A moment hierarchy for spins 5/2 on a triakis icosahedron

All 32 sites have spin s = 5/2. H = Σ J Sᵢ·Sⱼ over 90 bonds:
J = 1 on the path 1–2–…–13, the path 14–15–…–18, 1–8, 1–29, 2–4, 2–5, 2–6, 2–7, 2–8, 2–26, 2–28, 2–29, 3–26, 4–6, 4–12, 4–13, 4–20, 4–21, 4–26, 4–27, 6–8, 6–9, 6–10, 6–11, 6–12, 6–13, 8–10, 8–14, 8–15, 8–29, 8–30, 10–12, 10–14, 10–15, 10–16, 10–17, 10–18, 12–17, 12–18, 12–19, 12–20, 12–21, 15–17, 15–22, 15–23, 15–29, 15–30, 15–31, 17–19, 17–20, 17–22, 17–23, 17–24, 19–20, 20–21, 20–23, 20–24, 20–25, 20–26, 20–27, 22–23, 23–24, 23–25, 23–26, 23–29, 23–31, 23–32, 25–26, 26–27, 26–28, 26–29, 26–32, 28–29, 29–30, 29–31, 29–32
It has 8.0×10²⁴ states and 120 site symmetries. Enclose its ground-state energy E₀.

Bounds are rounded outwards (lower ones down, upper ones up). Gaps and percentages come from the printed bounds.

Luttinger–Tisza. As a matrix, J + diag(μ) ⪰ 0 for μ = 2 on {1,3,5,7,9,11,13,14,16,18,19,21,22,24,25,27,28,30,31,32} and 2.5 on {2,4,6,8,10,12,15,17,20,23,26,29}. Then H + ½Σ μSᵢ² is a sum of squares, and E₀ ≥ −½Σ μ s(s+1) = −½(20×2×8.75 + 12×2.5×8.75) ≥ −306.25. With s² instead, unentangled states have ⟨H⟩ ≥ −218.75.

Or split H into solvable pieces and their symmetry images, and add up the minima. S(A) sums the spins on the sites A:
  0.5 S₂·S(1,3,5,7,28) ≥ −0.5×(5/2)×(25/2 + 1) = −16.875 [12 images]
  0.25 S(1,2,8,29)² ≥ 0 [20 images]
Pairs in several pieces get their full J: 2×0.5 = 1 on 1–2, 2–4 (and pairs equivalent by symmetry). Subtract the squares' s(s+1) terms, 20×8.75 = 175. So E₀ ≥ −12×16.875 − 175 = −377.5.

Matrix-product states of spin 21 keeping 10, 30, 100 and 300 multiplets (320 s) certify E₀ ≤ −231.61, −240.83, −246.48 and −249.31. From below, minimize ⟨H⟩ over moments that obey ⟨O†O⟩ ≥ 0 for O in a growing span of operators, and two commutator conditions that any ground state meets. Quadratics are Sᵢ·Sⱼ, Sᵢ×Sⱼ and the symmetric traceless tensors SᵢᵃSⱼᵇ (also with i = j). Gaps are relative to the best trial energy, −249.31:
  the identity and the 32 spins, which is Luttinger–Tisza with the best μ (12 moments, <0.1 s): E₀ ≥ −306.25, gap 23%
  + quadratics on the 90 bonds (171 moments, 0.3 s): E₀ ≥ −266.03, gap 6.7%
  + quadratics on 330 pairs within distance 2 (1026 moments, 6 s): E₀ ≥ −262.60, gap 5.3%
  + quadratics on all 496 pairs (1221 moments, 14 s): E₀ ≥ −262.46, gap 5.3%
  + ⟨[H, Sᵢ·Sⱼ×Sₖ]⟩ = 0 (1221 moments, 13 s): E₀ ≥ −262.42, gap 5.3%
  + ⟨[O†, [H, O]]⟩ ≥ 0 (1221 moments, 37 s): E₀ ≥ −261.77, gap 5.0%
So −8.181 ≤ E₀/32 ≤ −7.790. Entanglement gains at least −218.75 + 249.31 = 30.56, and the enclosure's width, 12.46, is 41% of that.

The quadratics gain 43.79 in reaching −262.46. That bound falls to −272.91 (24% of the gain lost) without Sᵢ·Sⱼ, falls to −303.90 (95% of the gain lost) without Sᵢ×Sⱼ and barely changes without the tensors.

Uncertified mean ⟨Sᵢ·Sⱼ⟩ in the last relaxation (trial state in brackets), for 400 of the 496 pairs:
  distance 1: −4.94 (−4.96) on 60 pairs like 1–2, 1.16 (1.60) on 30 pairs like 2–4
  distance 2: 3.44 (3.77) on 60 pairs like 1–3, −1.30 (−1.74) on 60 pairs like 1–4, −1.32 (−1.95) on 60 pairs like 1–6, 4.86 (5.00) on 30 pairs like 1–7, 0.78 (1.12) on 30 pairs like 2–10
  distance 3: 2.06 (2.46) on 60 pairs like 1–11
  distance 4: 2.31 (2.11) on 10 pairs like 1–19
The pieces' gap of 51% arises as the trial state's unrounded correlations give 0.5 S₂·S(1,3,5,7,28) ≈ −12.4 against −16.875 and 0.25 S(1,2,8,29)² ≈ 3.7 against 0.

With ⟨H⟩ at most the trial energy, quadratics and commutators certify that in any ground state ⟨Sᵢ·Sⱼ⟩, averaged over the 30 pairs like 2–4, is in [−1.06, 3.31], which leaves its sign open. Likewise S(S+1) ≤ 1078.8, so the total spin is at most 32.